Ground state of 31 particles with the inverse-cube repulsion 1/r³ in a 2D harmonic trap

31 identical classical particles move in 2 dimensions, each with the energy U = ρ²/2 at distance ρ from the centre. Each of the 465 pairs adds v = 1/r³, with r the straight-line distance. Enclose the lowest energy E₀ over all configurations.

Bounds are rounded outwards (lower ones down, upper ones up). Gaps come from the printed bounds.

The tangent in r² at r = 2.48 gives v ≥ 0.1639 − 0.01599r² (rounded outwards). As Σ_pairs r² ≤ 31 Σρ², each particle is left with U − 0.49569ρ² ≥ 0, and E₀ ≥ 76.2. A regular 31-gon at ρ = 3.38 has the distances 0.684, 1.361, 2.024, 2.666, 3.281, 3.862, 4.403, 4.9, 5.346, 5.737, 6.069, 6.339, 6.544, 6.682, 6.751. Unrounded, they give v = 3.13, 0.397, 0.121, 0.0528, 0.0283, 0.0174, 0.0117, 0.00850, 0.00655, 0.00530, 0.00447, 0.00393, 0.00357, 0.00335, 0.00325, with U = 5.7122, so E₀ ≤ 295.

The best of 600 numerical descents (5 mirror lines), with its particles grouped by ρ, and with distances and energies from the unrounded positions:
particles | ρ | azimuths φ (°) | nearest r | ΣU | Σv within
1 | 0 | – | 1.021 | 0 | 0
5 | 1.021 | 24 96 168 240 312 | 1.021 | 2.61 | 3.57
5 | 1.794 | 60 132 204 276 348 | 1.139 | 8.05 | 0.66
5 | 2.076 | 24 96 168 240 312 | 1.055 | 10.77 | 0.43
10 | 2.924 | 0 47 72 119 144 191 216 263 288 335 | 1.232 | 42.76 | 3.42
5 | 3.239 | 24 96 168 240 312 | 1.163 | 26.22 | 0.11
Pairs between rows add 52.09. The total, verified and rounded up, gives E₀ ≤ 150.69.

Let K(x, x′) = Σ_m K_m(ρ, ρ′) cos m(φ − φ′). If each K_m is a positive semidefinite form in a few functions of ρ, then Σ_ij K, with i = j included, is a sum of squares. Subtracting it and sharing the one-body terms among the pairs gives E₀ ≥ 465 min [v − 2K(x, x′) + W(x) + W(x′)] with W = [U − K(x, x)]/30. With functions adapted to the trial configuration above, a semidefinite program picks K at sampled positions, and the minimum is then bounded rigorously on small cells, and far out by the growth of U. Its dual, the relaxed optimum, is a pair distribution that no configuration need have. The table gives its (uncertified) particle count and mean ρ in zones cut midway between the rows above, omitting zones with under 0.01 and merging neighbours whose means nearly coincide. Gaps are relative to 31a|v′(a)| = 62.8, with a = 1.14 the median nearest distance.
functions for m = 0, 1, … | relaxed optimum | lower bound | gap | seconds
4 2 2 1 1 1 | 3.12 at 0.33, 3.38 at 0.91, 12.13 at 1.87, 8.27 at 2.15, 2.76 at 2.75, 1.34 at 3.81 | 111.8 | 62% | 6.3
5 3 3 2 2 2 1 1 1 | 0.27 at 0.13, 8.71 at 1.02, 4.55 at 1.67, 16.16 at 2.59, 1.31 at 3.69 | 130.5 | 32% | 7.3
7 5 4 4 4 3 3 2 2 1 1 1 1 | 0.53 at 0.41, 4.87 at 0.89, 7.64 at 1.68, 3.65 at 2.28, 9.73 at 2.75, 4.58 at 3.28 | 145.05 | 9.0% | 9.4
9 7 7 6 6 5 5 4 4 4 3 3 2 2 2 1 1 1 1 | 0.94 at 0.06, 5.71 at 1.07, 10.37 at 2.01, 13.98 at 3.06 | 149.66 | 1.6% | 21
11 9 9 8 8 8 7 7 6 6 5 5 4 4 4 3 3 3 2 2 2 1 1 1 | 0.94 at 0.08, 5.49 at 1.06, 2.84 at 1.81, 7.93 at 2.08, 13.8 at 3.07 | 149.97 | 1.1% | 69

A harmonic costs nothing on a thin ring where its own sum vanishes. On the trial's largest row, the unrounded angles give Σ_ij cos m(φ − φ′) = 0, 0, 0, 0, 23, 0, 0, 0, 0, 29.16, 0, 0, 0, 0 for m = 1 to 14. Of the best kernel's gap of 0.72 (with shares from unrounded values), 13% is the trial's Σ_ij K, led by m = 0 (8%). Passing from sampled positions to whole cells loses 49%, and the rest is pairs above the minimum.

The number n of particles with ρ < 3.0625 is 26 in the trial and 21.42 in the best kernel's relaxed optimum. Adding up the table's zones by their means would give 17.20, but the cut runs through a zone. Once n is fixed, pairs with two, one or no particles there can have separate minima. For n = 26 a new kernel gives 325 × 0.322575 + 130 × 0.322636 + 10 × 0.323104 ≥ 150.01. One more kernel is made for n = 0 to 25 together and one for n = 27 to 31 together (78 s in all), and each n takes the best bound from any kernel, the earlier ones included:
n | E, at least
0 | 150.28
1 | 150.27
2 | 150.25
3 | 150.23
4 | 150.22
5 | 150.20
6 | 150.19
7 | 150.18
8 | 150.16
9 | 150.15
10 | 150.14
11 | 150.12
12 | 150.11
13 | 150.10
14 | 150.09
15 | 150.08
16 | 150.07
17 | 150.06
18 | 150.05
19 to 20 | 150.04
21 | 150.03
22 to 23 | 150.02
24 to 26 | 150.01
27 to 30 | 150.00
31 | 149.99
No value of n is ruled out. In all, 149.99 ≤ E₀ ≤ 150.69, a gap of 1.1% against the tangent's 119%.